Error bounds on the C3–C4 π bond order in 2-borylthiophene

2-Borylthiophene, C₄H₅BS, is the planar ring S–C(BH₂)–CH–CH–CH, numbered 1 to 5 in that order, with B6 on C2. The ring atoms lie on a circle in the yz plane, with z pointing from its centre to S1 and numbers increasing from +z towards +y, and outside bonds are radial (120° angles within substituents). It has S1–C2 = 1.74, C2–C3 = 1.41, C3–C4 = 1.41, C4–C5 = 1.39, C5–S1 = 1.71, C2–B6 = 1.52, B–H = 1.19 and C–H = 1.09 Å. Ĥ is the Coulomb Hamiltonian of 6 π electrons (44 more are frozen) in 6 orbitals: π₁² π₂² π₃² of Hartree–Fock (RHF) in cc-pVDZ, and the 3 virtual π combinations closest to the STO-3G space. Its rounded integrals define a finite-basis problem, not the continuum one. Energies are in mEh, with totals counted from E(RHF) = −576.578 Eh. The Fock levels are π₁ −526 (31% on S1), π₂ −348 (53% on S1), π₃ −338 (38% on C2), π₄ 134 (40% on B6), π₅ 287 (31% on B6) and π₆ 378 (30% on C3). Percentages are uncertified weights of orbitals on atoms and, below, of vectors in excitations i → a of the RHF determinant (only the largest are listed).

ψ is the lowest of 175 ¹A′ states (in Cs), and A is the C3–C4 π bond order, ½(u†v + v†u) summed over spin, for their atomic p_x orbitals u and v. Operators are projected on these states. Atomic orbitals are the valence STO-3G functions, projected on the active orbitals and Löwdin-orthogonalized. Enclose ⟨A⟩ in ψ from the means E, a and standard deviations σ, Δ of Ĥ, A in trial states φ: the normalized Møller–Plesset wavefunctions through a given order. A sharp floor under the second level may be used. Bounds are rounded outwards. Widths are taken from the printed bounds; other table entries, intermediate steps and diagnostics use unrounded values.

As an exception, ratios quoted in the text come from the printed numbers. Bounds on sin θ are rounded up, and the worst-case cos θ down.

The one-electron matrix of A has the rounded eigenvalues −0.5, 0 (×4), 0.5. Filling the unrounded ones from either end with 3 pairs gives A₋ = −1 ≤ A ≤ A₊ = 1. Shell by shell, RHF gives 2×0.1572 (π₁) + 2×0.2321 (π₂) − 2×0.1057 (π₃) ≈ 0.567. The determinant's Δ² = 2×0.162² (π₃ → π₆) + 2×0.130² (π₂ → π₄) + 2×0.110² (π₁ → π₄) + 2×0.109² (π₃ → π₅) + 2×0.0859² (π₂ → π₅) + 2×0.0705² (π₃ → π₄) + … ≈ 0.413², and its σ² = 186² is 10% π₃² → π₄², 8.2% π₃² → π₅² and 8.0% π₃² → π₆². The second ¹A′ level (53% π₂ → π₄), rounded down, is β = 203. A verified Cholesky factorization of Ĥ − β plus a rank-one term proves that only ψ lies below it (this step needs the whole matrix, and is not timed below).

Write ψ = φ cos θ + χ sin θ, with χ ⊥ φ. Any admixture of levels above β adds to the spread of φ's energy, so (Temple, Eckart) tan θ ≤ σ/(β − E), which for order 1 is 76.67/(203 + 36.6): at worst, sin θ = 0.305 and cos θ = 0.9523. If B ⪰ 0 has mean b in φ, Cauchy–Schwarz gives ⟨B⟩ ≥ ⟨ψ|B|φ⟩²/b ≥ (b cos θ − Δ sin θ)²/b for a positive bracket (Weinhold). Here a = 0.560 and Δ = 0.4312. For B = A + 1 the bracket is 1.560×0.9523 − 0.4312×0.305 = 1.354, so ⟨A⟩ ≥ −1 + 1.354²/1.560 ≈ 0.17. For B = 1 − A the bracket is 0.440×0.9523 − 0.4312×0.305 = 0.287, so ⟨A⟩ ≤ 1 − 0.287²/0.440 ≈ 0.82.

The same steps for each trial state, with the milliseconds taken to find it, give:
φ | dimension | ms | E | σ | a | Δ | sin θ ≤ | lower | upper
RHF | 1 | <0.1 | 0.0 | 186 | 0.567 | 0.413 | 0.677 | −0.52 | A₊
order 1 | 55 | <0.1 | −36.6 | 76.7 | 0.560 | 0.431 | 0.305 | 0.17 | 0.82
order 2 | 165 | 0.1 | −43.1 | 38.0 | 0.553 | 0.450 | 0.153 | 0.38 | 0.69
order 3 | 175 | 0.2 | −44.7 | 19.8 | 0.547 | 0.461 | 0.0798 | 0.46 | 0.63
order 4 | 175 | 0.2 | −45.1 | 10.3 | 0.545 | 0.467 | 0.0417 | 0.503 | 0.584
order 6 | 175 | 0.3 | −45.2 | 2.71 | 0.543 | 0.472 | 0.0110 | 0.532 | 0.553
order 8 | 175 | 0.4 | −45.2 | 0.652 | 0.5424 | 0.473 | 0.00263 | 0.5399 | 0.5449

The RHF value, 0.56725, is first excluded by order 6, and order 8 proves that correlation in this space lowers ⟨A⟩ by 0.0223 to 0.0274. The width at order 8 is 20% of 0.0247, the distance from RHF's 0.5672 to the uncertified true 0.5425.

Diagonalization (uncertified) gives E₀ = −45.23 and ⟨A⟩ = 0.54253, and locates the slack. For some of the trial states, the table compares the bound on sin θ that an exact E₀ would allow with the true value, and then shows what the error χ is made of and how much it changes ⟨A⟩:
φ | E − E₀ | Eckart's √((E − E₀)/(β − E₀)) | true sin θ | χ | unsigned cosine of χ and (A − a)φ | linear term, sin 2θ ⟨χ, Aφ⟩ | ⟨A⟩ − a
order 1 | 8.7 | 0.19 | 0.12 | 88% doubles | 0.13 | −0.013 | −0.017
order 2 | 2.2 | 0.094 | 0.062 | 79% doubles | 0.16 | −0.0090 | −0.010
order 3 | 0.58 | 0.049 | 0.033 | 72% doubles | 0.15 | −0.0046 | −0.0048
order 4 | 0.16 | 0.026 | 0.017 | 67% doubles | 0.12 | −0.0019 | −0.0020
order 6 | 0.010 | 0.0064 | 0.0043 | 60% doubles | 0.027 | −0.00011 | −0.00011

At order 2, the bound on sin θ is 2.5 times the truth: it allows for an error only 248 above E₀, while the root-mean-square excitation is 617. For order 2, (A − a)φ is 88% singles and χ mainly doubles, and taking the two as parallel overstates the linear term 6.2-fold.

With order 8's sin θ ≤ 0.00263, the same quantity at some other places is bounded too:
place | range | RHF | a | Δ | lower | upper
S1–C2 | [−1, 1] | 0.3959 | 0.3940 | 0.432 | 0.3917 | 0.3963
C2–C3 | [−1, 1] | 0.7232 | 0.6833 | 0.434 | 0.6810 | 0.6856
C4–C5 | [−1, 1] | 0.7743 | 0.7339 | 0.424 | 0.7316 | 0.7361
C5–S1 | [−1, 1] | 0.4894 | 0.4567 | 0.439 | 0.4544 | 0.4591
C2–B6 | [−1, 1] | 0.4319 | 0.4180 | 0.457 | 0.4156 | 0.4205

This proves the order S1–C2 < C2–B6 < C5–S1 < C3–C4 < C2–C3 < C4–C5.